Choosing moments to bound the energy of catechol in the Hubbard model

The molecule is C₆H₆O₂, with the SMILES Oc1ccccc1O. Its eight heavy atoms, numbered in that order, have one π orbital each, and the eight bonds are 1–2–…–8 and 2–7. The Hamiltonian is H = −t Σ hᵢⱼ + Σ εᵢnᵢ + U Σ nᵢ↑nᵢ↓, where hᵢⱼ = Σσ (c†ᵢσ cⱼσ + h.c.) hops along a bond. Here t = 1 and U = 6, so energies are in units of t. The site energy εᵢ is −5 on oxygens 1 and 8, and 0 elsewhere.

E₀ is the lowest energy of this finite lattice model with 10 π electrons. Which of 11 families of constraints raise a lower bound on it most cheaply?

Bounds are rounded outwards (lower ones down, upper ones up). Unless stated otherwise, gaps and percentages come from the printed numbers.

The Hückel levels are −5.247, −5.168, −1.910, −0.962, −0.872, 1.029, 1.079 and 2.051, so 10 free electrons close a shell below a gap of 1.901, at a total of −28.32. With the interaction, the best determinant found, which breaks spin symmetry with |n↑ − n↓| up to 0.89, gives E₀ ≤ −10.3338, and a Lanczos vector of spin 0 over 3136 determinants gives E₀ ≤ −11.0523. Their difference, 0.7185, serves as the correlation energy.

A ground state makes the matrix ⟨A†B⟩ positive semidefinite for A, B in any list of operators, and has ⟨A†(Σnᵢ − 10)⟩ = 0, so the least ⟨H⟩ under these conditions is a lower bound. The first list has 1, cᵢσ, nᵢ, nᵢ↑nᵢ↓, cᵢ↑cᵢ↓, the spins Sᵢ and their adjoints. Averaging over spin rotations and the symmetry (1↔8, 2↔7, 3↔6, 4↔5) leaves 116 unknown moments, and the bound is −16.3164. No state has the optimal moments found. They make atom 2 empty, single and double with probabilities p₀ = 0.000, p₁ = 1.000 and p₂ = 0.000, for which Cauchy–Schwarz limits √(⟨h₁₂⟩² + ⟨h₂₃⟩² + ⟨h₂₇⟩²) to √(8p₁)(√p₀ + √p₂) = 0.00, yet they have √(0.315² + 1.320² + 1.298²) = 1.88.

At atom 2 the equations of motion are
  [c₂↑, H] = −c₁↑ − c₃↑ − c₇↑ + 6n₂↓c₂↑,
  [n₂↓c₂↑, H] = 6n₂↓c₂↑ − (n₂↓c₁↑ − S⁻₂c₁↓ + c†₁↓c₂↑c₂↓) − (n₂↓c₃↑ − S⁻₂c₃↓ + c†₃↓c₂↑c₂↓) − (n₂↓c₇↑ − S⁻₂c₇↓ + c†₇↓c₂↑c₂↓).
They suggest some of these 11 candidates, each taken together with adjoints, spin-rotated images and i ↔ j:
- Hubbard operators: nᵢ↓cᵢ↑ on the 8 atoms
- hops: Σσ c†ᵢσ cⱼσ on the 8 bonds
- singlet pairs: cᵢ↑cⱼ↓ − cᵢ↓cⱼ↑ on the 8 bonds
- spin-dressed electrons: Sᶻᵢcⱼ↑ + S⁻ᵢcⱼ↓ on the 8 bonds
- charge-dressed electrons: nᵢcⱼ↑ on the 8 bonds
- pair-dressed holes: c†ⱼ↓cᵢ↑cᵢ↓ on the 8 bonds
- spin-3/2 operators: S⁺ᵢcⱼ↓ on the 8 bonds
- assisted hops: Σσ (nᵢ,−σ − ½)c†ᵢσ cⱼσ on the 8 bonds
- distant spin dressings: Sᶻᵢcₖ↑ + S⁻ᵢcₖ↓ on the 10 pairs i, k two bonds apart
- two-site density matrices: ρ ⪰ 0 on the 8 bonds
- three-site density matrices: ρ ⪰ 0 on the 10 connected triples

Each round tries every candidate left. The table gives the share of the remaining gap that it closes, and in brackets the moments that it adds. Of those that close at least 2% and a third of the round's largest share, the best per added moment is kept. A row ends when its family is kept. We stop after six rounds. Figures for sets whose bounds aren't printed use unrounded values.

candidate | round 1 | round 2 | round 3 | round 4 | round 5 | round 6
Hubbard operators | 88% (44) | 79% (31)
hops | 54% (88) | 47% (80) | 0.1% (80) | 0% (80) | 0% (80) | 0.4% (70)
singlet pairs | 60% (48) | 47% (40) | 0.5% (40) | 0% (40) | 0% (40) | 0% (40)
spin-dressed electrons | 0% (115) | 41% (102) | 56% (150)
charge-dressed electrons | 70% (115) | 49% (102) | 28% (150) | 4% (227) | 4% (227) | 6% (309)
pair-dressed holes | 57% (105) | 31% (97) | 7% (145) | 3% (222) | 3% (222) | 5% (303)
spin-3/2 operators | 0% (84) | 19% (74) | 0% (74) | 25% (39)
assisted hops | 55% (242) | 50% (229) | 1% (224) | 0% (224) | 0% (224) | 0.2% (224)
distant spin dressings | 0% (162) | 25% (162) | 18% (195) | 44% (304) | 25% (287)
two-site density matrices | 42% (13)
three-site density matrices | 88% (368) | 79% (355) | 33% (340) | 27% (285) | 3% (285) | 5% (265)

round | added | moments | largest block | seconds for the kept set | E₀ ≥ | gap/correlation energy
1 | two-site density matrices | 129 | 8 | 0.1 | −14.0917 | 423%
2 | Hubbard operators | 160 | 8 | 0.1 | −11.6923 | 89%
3 | spin-dressed electrons | 310 | 16 | 0.2 | −11.3326 | 39%
4 | spin-3/2 operators | 349 | 16 | 0.4 | −11.2624 | 29%
5 | distant spin dressings | 636 | 26 | 0.8 | −11.2090 | 22%
6 | charge-dressed electrons | 945 | 34 | 3.2 | −11.1992 | 20%

The spin-dressed electrons work together with the two-site density matrices: they raise the bound by under 0.001 in round 1, but by 1.256 in round 2. Once the Hubbard operators are in, the gain from three-site density matrices falls from 2.404 to 0.211. Leaving one family out of the final set multiplies its gap by 1.00 (two-site density matrices), 5.2 (Hubbard operators), 2.6 (spin-dressed electrons), 1.00 (spin-3/2 operators), 1.38 (distant spin dressings) and 1.07 (charge-dressed electrons).

Here are some uncertified moments of the optima found, beside the symmetry-averaged trial state's. Some spin correlations are left out.

moment | round 1 | round 2 | round 6 | trial state
⟨n₁⟩ | 1.964 | 1.944 | 1.958 | 1.959
⟨n₂⟩ | 1.012 | 1.019 | 1.026 | 1.026
⟨n₃⟩ | 1.016 | 1.018 | 1.012 | 1.011
⟨n₄⟩ | 1.008 | 1.019 | 1.004 | 1.004
⟨n₁↑n₁↓⟩ | 0.964 | 0.944 | 0.958 | 0.959
⟨n₂↑n₂↓⟩ | 0.071 | 0.077 | 0.093 | 0.092
⟨n₃↑n₃↓⟩ | 0.076 | 0.074 | 0.073 | 0.072
⟨n₄↑n₄↓⟩ | 0.073 | 0.076 | 0.067 | 0.067
⟨h₁₂⟩ | 0.377 | 0.464 | 0.393 | 0.391
⟨h₂₃⟩ | 1.303 | 0.887 | 0.855 | 0.830
⟨h₂₇⟩ | 1.300 | 0.851 | 0.844 | 0.816
⟨h₃₄⟩ | 1.327 | 0.920 | 0.854 | 0.827
⟨h₄₅⟩ | 1.346 | 0.918 | 0.854 | 0.827
⟨S₁·S₂⟩ | – | – | −0.008 | −0.008
⟨S₂·S₃⟩ | – | – | −0.368 | −0.370
⟨S₂·S₇⟩ | – | – | −0.347 | −0.350
⟨S₃·S₄⟩ | – | – | −0.383 | −0.384

The mean occupations per one-electron orbital, each rounded on its own, are:

level | round 1 | round 2 | round 6 | trial state
−5.247 | 2.000 | 1.998 | 1.994 | 1.995
−5.168 | 1.998 | 1.994 | 1.994 | 1.994
−1.910 | 2.000 | 1.824 | 1.719 | 1.716
−0.962 | 2.000 | 1.558 | 1.579 | 1.540
−0.872 | 2.000 | 1.531 | 1.586 | 1.550
1.029 | 0.001 | 0.451 | 0.425 | 0.463
1.079 | 0.001 | 0.442 | 0.418 | 0.458
2.051 | 0.001 | 0.203 | 0.284 | 0.285

With the multipliers checked in interval arithmetic, the families kept give −11.1992 ≤ E₀ ≤ −11.0523.